Quantum bond vibrations in acenaphthylene, C₁₂H₈

In a Su–Schrieffer–Heeger model without Coulomb terms, 12 π electrons in all, each of spin ½, move on 12 carbon atoms, bonded along 1–2–3–4–5–6–7–8–9–10–11–12–3, 1–11, 7–12. The one-electron matrix h has −t on each of the 14 bonds, and each t is the coordinate of its own untruncated oscillator, with the potential (t − 1)²/κ and the quantum ω. In units of an unstrained bond's hopping, κ = 0.5 and ω = 0.2. Enclose the ground energy E, counted from the free oscillators' zero-point energy.

Bounds are rounded outwards (lower ones down, upper ones up), and both terms of a bond's energy are rounded so as to lower it. The tables' gaps come from the printed numbers.

At t = 1, det(x + h) = (x − 1)(x + 1)(x⁵ + x⁴ − 4x³ − 3x² + 3x + 1)(x⁵ − x⁴ − 8x³ + 7x² + 13x − 9). The occupied Hückel levels are −2.471, −1.688, −1.683, −1.000, −0.831, −0.638, which before rounding give −16.619. A Lewis structure that doubles 1–2, 3–12, 4–5, 6–7, 8–9, 10–11, at t = 1.5, gives E ≤ −6·2.5 = −15.

At any geometry the electrons' energy is at least −tr|X|, with X = h − μ, and tr|X| ≤ tr(A + XA⁻¹X)/2 for every matrix A > 0. That is quadratic in the t's, so H lies above a set of softened harmonic oscillators. For μ = 0 and a diagonal A, each atom adds −A/2. A bond gains −ct², with c the mean of 1/A on its two atoms, and its ground energy is −c/(1 − κc) + (ω/2)(√(1 − κc) − 1).
A = 2, as in McClelland's bound, gives E ≥ −12·1 − 14(0.6667 + 0.0134) = −21.5214. Better, take A = 1.9 on the eight atoms with two bonds and 2.3 on the four atoms with three bonds:
five bonds of type 2–2: c = 10/19, 1 − κc = 14/19, energy −0.7143 − 0.0142
six bonds of type 2–3: c = 210/437, 1 − κc = 332/437, energy −0.6326 − 0.0129
three bonds of type 3–3: c = 10/23, 1 − κc = 18/23, energy −0.5556 − 0.0116
So E ≥ −(8·1.9 + 4·2.3)/2 − 5·0.7285 − 6·0.6455 − 3·0.5672 = −21.4171.

From above, relaxing the bonds to t = 1 + κp, with p the bond order, moves the levels to −3.17, −2.21, −2.19, −1.29, −1.07, −0.92, at an elastic cost of 2.556. From the unrounded levels, that determinant gives E ≤ −19.161, and mixing in states with one phonon and one electron–hole pair gives E ≤ −19.228 (20 ms). The unrounded levels' HOMO–LUMO gap goes from 0.922 to 1.369. The tables give upper minus lower bound relative to the upper bound's gain over Hückel, here 2.609. The choice A = |X|, with μ at the Fermi level, makes the inequality exact at one geometry. At the relaxed one its diagonal is 1.67, 1.67, 2.01, 1.70, 1.78, 1.68, 2.07, 1.68, 1.78, 1.70, 2.01, 1.96. The first two rows are worked above, and each later bound is a separate certificate with a full matrix A.
A | E ≥ | gap
a number | −21.5214 | 88%
by number of bonds | −21.4171 | 84%
|X| with every t ≈ 1.30 | −19.500 | 10%
|X| at the relaxed geometry | −19.443 | 8.2%
optimized (40 ms) | −19.435 | 7.9%

At the relaxed geometry the comparison potential touches the true one and is convex, so for classical nuclei that geometry is the global minimum (to 10⁻⁶ in energy). The optimized A leaves frequencies of 0.72, 0.75, 0.76, 0.76, 0.78, 0.80, 0.80, 0.82, 0.83, 0.84, 0.85, 0.86, 0.87, 0.88 times ω. Against the determinant it loses 0.274, 1.8% of that in the potential's minimum and 98.2% in zero-point energy, while the phonon admixture gains 0.067. Uncertified:
bonds | Hückel p | relaxed t | mean t in the lower bound
1–2 | 0.80 | 1.42 | 1.40
1–11, 2–3 | 0.46 | 1.21 | 1.21
3–4, 10–11 | 0.63 | 1.33 | 1.32
3–12, 11–12 | 0.51 | 1.26 | 1.25
4–5, 9–10 | 0.63 | 1.31 | 1.31
5–6, 8–9 | 0.70 | 1.36 | 1.35
6–7, 7–8 | 0.55 | 1.27 | 1.27
7–12 | 0.53 | 1.27 | 1.27

one change | range of relaxed t | E ≥, relaxed A | E ≥, optimized A | E ≤ | gap
ω = 0.03 | as above | −19.204 | −19.204 | −19.172 | 1.3%
ω = 0.3 | as above | −19.584 | −19.567 | −19.257 | 12%
ω = 0.5 | as above | −19.865 | −19.826 | −19.310 | 19%
ω = 1 | as above | −20.569 | −20.443 | −19.414 | 37%
κ = 0.1 | 1.05 to 1.08 | −17.191 | −17.190 | −17.141 | 9.4%
κ = 0.2 | 1.09 to 1.16 | −17.758 | −17.756 | −17.664 | 8.8%
κ = 0.3 | 1.13 to 1.25 | −18.323 | −18.318 | −18.185 | 8.5%
κ = 1.2 | 1.41 to 2.06 | −23.320 | −23.295 | −22.887 | 6.5%
κ = 1.5 | 1.48 to 2.35 | −24.971 | −24.940 | −24.466 | 6.0%